A bulk donor with Rashba coupling

In effective atomic units, H = ½p² + 0.4(σ_xp_y − σ_yp_x) − 1/r, with Pauli matrices σ. Enclose E, the lowest level with J_z = L_z + σ_z/2 = 1/2 and odd parity in z, in the 3D continuum.

Bounds are rounded outwards (lower ones down, upper ones up). Gaps and percentages come from the printed numbers.

Without the attraction, H₀ has the lowest band ½p² − √((0.4p_y)² + (0.4p_x)²). Its minimum is at |p| = 0.4, where the energy is E₀ = −0.4²/2 = −0.08.

Absorbing the coupling into a matrix gauge field costs at most (0.16 + 0.16)/2, so the diamagnetic inequality in z > 0 gives E ≥ −0.125 − 0.16 = −0.285. Giving 0.275p² to the attraction puts its lowest level in this sector, n = 2, at −0.125/0.55. Then the band of H₀ − 0.275p² starts at −0.4²/0.9 = −8/45. Together, E ≥ −0.4051. From above, the trial function r e^(−λr) with nℓ, m, spin = 2p, 0, ↑ has ⟨H⟩ = 0.5λ² − 0.5λ, and λ = 0.5 gives E ≤ −0.125.

To prove E ≥ ε, show that H − ε has no negative eigenvalue. For a share t of the kinetic energy, write H − ε = [t(p² + λ²)/2 − 1/r] + W. The bracket is diagonal in the Sturmians, which are Coulomb functions with the common exponent λ and ⟨1/r⟩ = 1. Its entries are tλn − 1, with n = radial nodes + ℓ + 1, so only the first few are negative. If W ≥ 0, then W ≥ WP(PWP)⁻¹PW for any projector P (Aronszajn), and with P on a few Sturmians that leaves a finite matrix. For one function φ, with w = ⟨s, Wφ⟩ on each Sturmian s, the determinant changes sign, so that one negative eigenvalue is lifted, if ⟨φ, Wφ⟩ + Σw²/(tλn − 1) < 0. Sturmians left out of a table have w = 0.

Take t = 0.48, λ = 0.8 and ε = −0.318. Then the band of H₀ − 0.24p² starts at −0.4²/1.04 = −2/13. That is at least ε + tλ²/2 = −0.1644, so W ≥ 0. For the single Sturmian φ with nℓ, m, spin = 2p, 0, ↑,
  Wφ = [0.832/r − 0.002 + 0.4(σ_xp_y − σ_yp_x)]φ.
The table has each operator's element between s and φ at λ = 1. By scaling, w is their sum with the weights −0.002/0.8 = −0.0025 and 0.4, plus 0.832 for s = φ.
s (nℓ, m, spin) | overlap | σ_xp_y − σ_yp_x | w | tλn − 1 | w²/(tλn − 1)
2p, 0, ↑ | 2 | 0 | 0.8270 | −0.232 | −2.948
3p, 0, ↑ | −1 | 0 | 0.002500 | 0.152 | 4.1e-5
3d, 1, ↓ | 0 | −√2 | −0.5657 | 0.152 | 2.105
The last column and ⟨φ, Wφ⟩ = 0.8270 add up to −0.016 < 0. That lifts the bracket's only negative entry, so E ≥ −0.318.

Now P takes all Sturmians with n ≤ N. The upper bound is Rayleigh–Ritz's in the same shells, with its own λ, and both are checked in interval arithmetic.
N | functions | λ | t | lower | upper | gap/binding | seconds, given λ
2 | 1 | 0.8 | 0.48 | −0.318 | −0.12 | 1.2 | 0.007
3 | 3 | 0.75 | 0.43 | −0.264 | −0.219 | 0.28 | 0.007
4 | 6 | 0.7 | 0.43 | −0.2458 | −0.2340 | 0.074 | 0.008
6 | 15 | 0.7 | 0.417 | −0.23976 | −0.23937 | 0.0024 | 0.01
8 | 28 | 0.7 | 0.417 | −0.2395981 | −0.2395881 | 6.3e-5 | 0.01
11 | 55 | 0.7 | 0.41 | −0.239594434 | −0.239594403 | 1.9e-7 | 0.01
The binding energy obeys 0.159594403 ≤ E₀ − E ≤ 0.159594434, and relative gaps use its lower end. The earlier lower bounds fall short of the best upper one by 28% (diamagnetic inequality), 104% (shared kinetic energy) and 49% (one-function projection).

Perturbation theory from −1/8 adds −0.16 (ℓ = 2) at second order. Its total, −0.2850, is below the best lower bound by 28% of the binding energy.

Keeping only the lowest angular momenta, at N = 8 and the same λ, with t searched afresh:
max ℓ | its weight in ψ at N = 11 (uncertified) | lower | upper
1 | 0.5292 | −0.313 | −0.12
2 | 0.3639 | −0.262 | −0.220
3 | 0.0815 | −0.2448 | −0.2347
4 | 0.0213 | −0.24045 | −0.23874
5 | 0.0034 | −0.23973 | −0.23942

The best Ritz function's moments (uncertified), with the first trial's in brackets, are ⟨1/r⟩ ≈ 0.283 (0.250), ⟨r⟩ ≈ 4.36 (5.00), ⟨σ_xp_y − σ_yp_x⟩ ≈ −0.491 (0) and ⟨σ_z⟩ ≈ 0.228 (1.00).

Other levels, bounded the same way:
sector | level | lower | upper | level − E ≥ | ≤
J_z = 1/2, even in z | 1 | −0.64281 | −0.64280 | −0.40322 | −0.40320
J_z = 3/2, even in z | 1 | −0.29443 | −0.29442 | −0.05484 | −0.05482
J_z = 5/2, even in z | 1 | −0.21406 | −0.21405 | 0.02553 | 0.02555

The sector's lowest level of H + g(σ_xp_y − σ_yp_x) is concave in g, and its slope is the mean ⟨σ_xp_y − σ_yp_x⟩. So the chords between lower bounds at ±g and E ≤ −0.239594403 enclose that mean.
g | lower at g | lower at −g | mean ≥ | ≤
0.1 | −0.293074519 | −0.194850293 | −0.535 | −0.447
0.01 | −0.244550959 | −0.234724973 | −0.4957 | −0.4869
0.001 | −0.240086170 | −0.239103569 | −0.49177 | −0.49083